Density-matrix bounds for ClAlO as O–Al–Cl bends, (6e, 5o)

The model geometry is linear, with these bond lengths in Å: Al–O 1.60; Al–Cl 2.07. From there the angle O–Al–Cl is set to θ = 90°, 105°, 120°, 135°, 150°, 165° and 180°. At each point H is the Coulomb Hamiltonian of 6 electrons in the 5 natural orbitals of a ¹A′ CASSCF/cc-pVDZ solution, with 16 inner orbitals (13 a′, 3 a″) kept full. This finite model is defined by its integrals in double precision, and its lower bounds say nothing about the continuum.

Orbitals at 165° (Cs labels; main atomic weights):
1 (a′): on O; O 2s 84%, O 2p 8%
2 (a″): π(Al–O); O 2p 84%, Al 3p 15%
3 (a′): mixed; O 2p 76%, Al 3s 12%
4 (a′): σ*(Al–O); Al 3s 32%, Al 3p 25%, O 2p 21%, non-valence 16%
5 (a″): π*(Al–O); Al 3p 56%, O 2p 15%, non-valence 27%

E(θ) is H's lowest singlet eigenvalue, in millihartree (mEh) from −776.305 hartree. The correlation energy will mean its depth below the restricted Hartree–Fock solution of H that is reached from Φ, the closed-shell determinant of these orbitals with most weight in that state. How do the lower bounds hold up along this path, and do MP2 or coupled cluster fall below them?

Energy bounds are rounded outwards (lower ones down, upper ones up), and MP2, CCSD and CCSD(T) energies towards E. The bounds' gaps, and the percentages that follow, come from the printed numbers.

⟨H⟩ is linear in the one- and two-electron density matrices (the moments), so its minimum under conditions that every state obeys is a lower bound, here certified in interval arithmetic. The minimizing moments are called the optimum. With annihilators a, occupations n = a†a and their total N, ⟨B†B⟩ ≥ 0 for any linear combination B of monomials aa (D), a†a† (Q) or a†a (G). For aaa (T1) or a†aa (T2), the three-electron terms cancel in ⟨B†B + BB†⟩ ≥ 0. The moments are spin-invariant, and obey the sum rules ⟨X(N − 6)⟩ = ⟨XS_z⟩ = 0 for X = 1 or a†a.

Full CI gives the trial state Ψ (¹A′), which is numerically exact, so the gaps below are the lower bounds' own slack.
θ | natural occupations | weight of Φ | correlation energy | E ≤
90° | 2.00 1.97 1.63 0.37 0.03 | 0.80 | 120 | −12.111
105° | 2.00 1.96 1.78 0.22 0.04 | 0.87 | 105 | −37.281
120° | 2.00 1.96 1.86 0.14 0.04 | 0.91 | 95.1 | −55.024
135° | 2.00 1.95 1.90 0.10 0.05 | 0.93 | 87.7 | −67.151
150° | 2.00 1.95 1.93 0.07 0.05 | 0.94 | 81.8 | −74.609
165° | 2.00 1.96 1.94 0.06 0.04 | 0.95 | 77.0 | −77.761
180° | 2.00 1.96 1.95 0.05 0.04 | 0.95 | 73.1 | −76.806

Lower bounds, with each gap as a share of the correlation energy:
θ | DQ | DQG | DQG+T1 | DQG+T1+T2
90° | −193.7 (151%) | −16.32 (3.5%) | −13.725 (1.3%) | −12.247 (0.11%)
105° | −243 (196%) | −41.99 (4.5%) | −39.73 (2.3%) | −37.564 (0.27%)
120° | −269 (225%) | −59.11 (4.3%) | −57.48 (2.6%) | −55.424 (0.42%)
135° | −277 (239%) | −70.43 (3.7%) | −69.33 (2.5%) | −67.620 (0.53%)
150° | −276 (246%) | −77.35 (3.4%) | −76.511 (2.3%) | −75.104 (0.61%)
165° | −268.5 (248%) | −80.19 (3.2%) | −79.444 (2.2%) | −78.246 (0.63%)
180° | −257.3 (247%) | −79.06 (3.1%) | −78.305 (2.1%) | −77.256 (0.62%)
mean seconds | 0.03 | 0.06 | 0.09 | 0.3

Next is the DQG optimum, uncertified. An eigenvalue is the least value of a condition's mean square over B with coefficients of norm 1 (– if above −10⁻⁵).
θ | DQG gap | largest difference from Ψ's occupations | T1 eigenvalue | T2 eigenvalue | gap closed by T1
90° | 4.209 | 0.0079 | −0.0063 | −0.010 | 62%
105° | 4.709 | 0.011 | −0.0067 | −0.012 | 48%
120° | 4.086 | 0.013 | −0.0057 | −0.010 | 40%
135° | 3.279 | 0.0089 | −0.0036 | −0.0069 | 34%
150° | 2.741 | 0.0056 | −0.0016 | −0.0037 | 31%
165° | 2.429 | 0.0043 | −0.0011 | −0.0022 | 31%
180° | 2.254 | 0.0037 | −0.0011 | −0.0019 | 33%

At 90°, Ψ has the leading weights |22200⟩ 0.802, |22020⟩ 0.180, |21111⟩ 0.0079 (digits are occupations of that point's natural orbitals, in order). The DQG optimum violates T1, for example on orbitals 3 [in-plane π(Al–O)], 4 [in-plane π*(Al–O)] and 5 [partly outer]. Take B₁ = a₅↓a₄↑a₃↑ and B₂ = a₅↑a₄↑a₃↓ (braces are anticommutators).
rounded mean of | Ψ | DQG
{B₁†, B₁} = n₃↑n₄↑n₅↓ + (1−n₃↑)(1−n₄↑)(1−n₅↓) = 1 − n₃↑ − n₄↑ − n₅↓ + n₃↑n₄↑ + n₃↑n₅↓ + n₄↑n₅↓ | 0.0013 | 0.0010
{B₂†, B₂} = n₃↓n₄↑n₅↑ + (1−n₃↓)(1−n₄↑)(1−n₅↑) | 0.0014 | −0.0007
{B₁†, B₂} = [n₄↑ + (1−n₄↑)]a†₃↑a†₅↓a₅↑a₃↓ = a†₃↑a†₅↓a₅↑a₃↓ | 0.0013 | 0.0030
The last column's −0.0007 for B₂ is already impossible, and the cross term makes it worse. For B = B₁ − B₂, ⟨B†B + BB†⟩ = 0.0010 − 0.0007 − 2×0.0030 = −0.0057, against 0.0001 in Ψ. Alone, this 2×2 block, the better of two tried, gives E ≥ −15.81, closing 12% of the gap.

At 105°, where the DQG gap is largest in mEh, Ψ has the leading weights |22200⟩ 0.873, |22020⟩ 0.10, |21111⟩ 0.016. The DQG optimum violates T2, for example on orbitals 2 [O 2pπ], 3 [in-plane π(Al–O)] and 5 [π*(Al–O, Al–Cl)]. Take B₁ = a†₅↓a₅↑a₂↑ and B₂ = a†₃↓a₃↑a₂↑.
rounded mean of | Ψ | DQG
{B₁†, B₁} = n₂↑n₅↑(1−n₅↓) + (1−n₂↑)(1−n₅↑)n₅↓ = n₅↓ + n₂↑n₅↑ − n₂↑n₅↓ − n₅↑n₅↓ | 0.0018 | 0.0007
{B₂†, B₂} = n₂↑n₃↑(1−n₃↓) + (1−n₂↑)(1−n₃↑)n₃↓ | 0.0036 | 0.0006
{B₁†, B₂} = [n₂↑ + (1−n₂↑)]a†₃↓a†₅↑a₅↓a₃↑ = a†₃↓a†₅↑a₅↓a₃↑ | 0.0025 | 0.0042
In the last column the cross term's size exceeds the Cauchy–Schwarz limit √(0.0007×0.0006) = 0.0006. For B = B₁ − B₂, ⟨B†B + BB†⟩ = 0.0007 + 0.0006 − 2×0.0042 = −0.0071, against 0.0004 in Ψ. Alone, this 2×2 block gives E ≥ −41.39, closing 13% of the gap.

That optimum also violates T1, for example on orbitals 3 [in-plane π(Al–O)], 4 [in-plane π*(Al–O)] and 5 [π*(Al–O, Al–Cl)]. Take B₁ = a₅↓a₄↑a₃↑ and B₂ = a₅↑a₄↑a₃↓.
rounded mean of | Ψ | DQG
{B₁†, B₁} = n₃↑n₄↑n₅↓ + (1−n₃↑)(1−n₄↑)(1−n₅↓) = 1 − n₃↑ − n₄↑ − n₅↓ + n₃↑n₄↑ + n₃↑n₅↓ + n₄↑n₅↓ | 0.0018 | 0.0011
{B₂†, B₂} = n₃↓n₄↑n₅↑ + (1−n₃↓)(1−n₄↑)(1−n₅↑) | 0.0036 | 0.0009
{B₁†, B₂} = [n₄↑ + (1−n₄↑)]a†₃↑a†₅↓a₅↑a₃↓ = a†₃↑a†₅↓a₅↑a₃↓ | 0.0025 | 0.0042
In the last column the cross term's size exceeds the Cauchy–Schwarz limit √(0.0011×0.0009) = 0.0010. For B = B₁ − B₂, ⟨B†B + BB†⟩ = 0.0011 + 0.0009 − 2×0.0042 = −0.0064, against 0.0004 in Ψ. Alone, this 2×2 block gives E ≥ −41.51, closing 10% of the gap.

At 165°, Ψ has the leading weights |22200⟩ 0.949, |21111⟩ 0.020, |22020⟩ 0.017. The DQG optimum violates T2, for example on orbitals 2 [π(Al–O)], 3 [mixed], 4 [σ*(Al–O)] and 5 [π*(Al–O)]. Take B₁ = a†₄↓a₅↑a₄↑ and B₂ = a†₂↓a₄↑a₃↑.
rounded mean of | Ψ | DQG
{B₁†, B₁} = n₄↑(1−n₄↓)n₅↑ + (1−n₄↑)n₄↓(1−n₅↑) = n₄↓ − n₄↑n₄↓ + n₄↑n₅↑ − n₄↓n₅↑ | 0.0059 | 0.0056
{B₂†, B₂} = (1−n₂↓)n₃↑n₄↑ + n₂↓(1−n₃↑)(1−n₄↑) | 0.0006 | 0.0000
{B₁†, B₂} = −[n₄↑ + (1−n₄↑)]a†₂↓a†₅↑a₄↓a₃↑ = −a†₂↓a†₅↑a₄↓a₃↑ | 0.0019 | 0.0019
For B = B₁ − 2B₂, the last column gives ⟨B†B + BB†⟩ = 0.0056 + 4×0.0000 − 4×0.0019 = −0.0020, against 0.0007 in Ψ. Alone, this 2×2 block gives E ≥ −80.10, closing 3.7% of the gap.

That optimum also violates T1, for example on orbitals 3 [mixed], 4 [σ*(Al–O)] and 5 [π*(Al–O)]. Take B₁ = a₅↑a₄↑a₃↓ and B₂ = a₅↓a₄↑a₃↑.
rounded mean of | Ψ | DQG
{B₁†, B₁} = n₃↓n₄↑n₅↑ + (1−n₃↓)(1−n₄↑)(1−n₅↑) = 1 − n₃↓ − n₄↑ − n₅↑ + n₃↓n₄↑ + n₃↓n₅↑ + n₄↑n₅↑ | 0.0059 | 0.0057
{B₂†, B₂} = n₃↑n₄↑n₅↓ + (1−n₃↑)(1−n₄↑)(1−n₅↓) | 0.0014 | 0.0019
{B₁†, B₂} = [n₄↑ + (1−n₄↑)]a†₃↓a†₅↑a₅↓a₃↑ = a†₃↓a†₅↑a₅↓a₃↑ | 0.0028 | 0.0038
In the last column the cross term's size exceeds the Cauchy–Schwarz limit √(0.0057×0.0019) = 0.0033. For B = B₁ − 2B₂, ⟨B†B + BB†⟩ = 0.0057 + 4×0.0019 − 4×0.0038 = −0.0019, against 0.0003 in Ψ. Alone, this 2×2 block gives E ≥ −80.16, closing 1.2% of the gap.

MP2, CCSD (iterated from the CISD amplitudes) and CCSD(T) are floating-point values for the same H, on the restricted Hartree–Fock solution that Φ relaxes to.
θ | HOMO–LUMO gap (hartree) | MP2 | CCSD | CCSD(T)
90° | 0.35 | 16.1 | −11.04 | −11.39
105° | 0.43 | −19.9 | −35.54 | −36.58
120° | 0.52 | −42.5 | −53.0 | −54.34
135° | 0.61 | −56.8 | −65.28 | −66.53
150° | 0.70 | −65.2 | −73.06 | −74.07
165° | 0.78 | −68.7 | −76.53 | −77.30
180° | 0.85 | −67.8 | −75.83 | −76.41
All the values shown lie above the upper bounds, and so above E.

One point's lower bound and another's upper bound enclose E(180°) − E(165°), which the trial energies put at 0.955.
conditions | at least | at most | width over that
DQG | −79.06 − (−77.761) = −1.299 | −76.806 − (−80.19) = 3.384 | 490%
DQG+T1 | −78.305 − (−77.761) = −0.544 | −76.806 − (−79.444) = 2.638 | 333%
DQG+T1+T2 | −77.256 − (−77.761) = 0.505 | −76.806 − (−78.246) = 1.44 | 98%
DQG+T1+T2 proves that 165° is the lowest of these points in this orbital space, whereas DQG+T1 cannot rule out 180°.